Temple's inequality for an inverse-square-plus-linear potential in two dimensions

(a) A particle in two dimensions has H = −∇² + V with V = r + 4/r² (ħ²/2m = 1). E₀ is its lowest energy. Enclose E₀ from the mean and variance of H in simple states, with a proved bound on the next level.
(b) A particle in two dimensions has H = −∇² + V with V = r + 12/r² (ħ²/2m = 1). E₀ is its lowest energy with angular momentum ℓ = 2. The rest is as in (a).

Bounds are rounded outwards (lower ones down, upper ones up), and ρ is rounded down. Gaps and percentages come from the rounded numbers as printed.

(a) The ground state has no node, so work among radial states. Here ∇²ψ = ψ″ + ψ′/r, with weight r.

Let E₁ be the next level in this sector. The Kratzer potential V₀ = 4/r² − 10/r has levels eₙ = −100/(2n + 5)². Since
  r(V − V₀ − 158/25) = r² − 158r/25 + 10 = (r − 79/25)² + 9/625 ≥ 0
min–max gives E₁ ≥ −100/49 + 158/25 = 5242/1225.

If E₁ ≥ ρ, then (H − E₀)(H − ρ) ≥ 0, so a state of mean energy η < ρ and variance σ² gives Temple's bounds η − σ²/(ρ − η) ≤ E₀ ≤ η. Take ρ = 64/15.

For ψ = φ = r³ e^(−3r/2), (H + 9/4)ψ = (r + 21/(2r) − 5/r²)φ. Averaging over the normalized φ², ⟨rⁿ⁺¹⟩/⟨rⁿ⟩ = (n + 8)/3, so ⟨1/r⁴⟩ = 27/280, ⟨1/r³⟩ = 9/70, ⟨1/r²⟩ = 3/14, ⟨1/r⟩ = 3/7, ⟨r⟩ = 8/3 and ⟨r²⟩ = 8. Then
  (ψ, (H + 9/4)ψ) = ⟨r + 21/(2r) − 5/r²⟩ = 8/3 + 9/2 − 15/14 = 128/21
  ‖(H + 9/4)ψ‖² = ⟨r² + 21 − 10/r + 441/(4r²) − 105/r³ + 25/r⁴⟩ = 8 + 21 − 30/7 + 189/8 − 27/2 + 135/56 = 149/4
so η = −9/4 + 128/21 = 323/84 and σ² = 149/4 − (128/21)² = 173/1764. Thus E₀ ≥ 323/84 − (173/1764)/(64/15 − 323/84) = 7673/2124 > 3.612.

So 3.612 ≤ E₀ ≤ 3.846, a gap of 29% of the zero-point energy (0.818). Numerically (uncertified) E₀ ≈ 3.8175. On the same scale the lower bound misses it by 25%, and the upper by 3.5%. Weinstein's η − σ, which is first order in σ, gives only E₀ ≥ 3.532 for this state.

(b) Writing ψ = r²e^(2iθ)f(r) makes f a radial function in 6 dimensions, with ∇²f = f″ + 5f′/r and weight r⁵.

The Kratzer potential V₀ = 12/r² − 27/(2r) has levels eₙ = −729/(4(2n + 9)²). Since
  r(V − V₀ − 22/3) = r² − 22r/3 + 27/2 = (r − 11/3)² + 1/18 ≥ 0
min–max gives E₁ ≥ −729/484 + 22/3 = 8461/1452.

Take ρ = 233/40.

For f = φ = r^(9/2) e^(−2r), (H + 4)f = (r + 28/r − 105/(4r²))φ. Averaging over the normalized φ², ⟨rⁿ⁺¹⟩/⟨rⁿ⟩ = (n + 15)/4, so ⟨1/r⁴⟩ = 32/3003, ⟨1/r³⟩ = 8/273, ⟨1/r²⟩ = 8/91, ⟨1/r⟩ = 2/7, ⟨r⟩ = 15/4 and ⟨r²⟩ = 15. Then
  (f, (H + 4)f) = ⟨r + 28/r − 105/(4r²)⟩ = 15/4 + 8 − 30/13 = 491/52
  ‖(H + 4)f‖² = ⟨r² + 56 − 105/(2r) + 784/r² − 1470/r³ + 11025/(16r⁴)⟩ = 15 + 56 − 15 + 896/13 − 560/13 + 1050/143 = 12754/143
so η = −4 + 491/52 = 283/52 and σ² = 12754/143 − (491/52)² = 941/29744. Thus E₀ ≥ 283/52 − (941/29744)/(233/40 − 283/52) = 46929/8756 > 5.359.

So 5.359 ≤ E₀ ≤ 5.443, a gap of 7.6% of the height above the bottom of the well (1.10). Numerically (uncertified) E₀ ≈ 5.4290. On the same scale the lower bound misses it by 6.4%, and the upper by 1.3%. Weinstein's η − σ, which is first order in σ, gives only E₀ ≥ 5.264 for this state.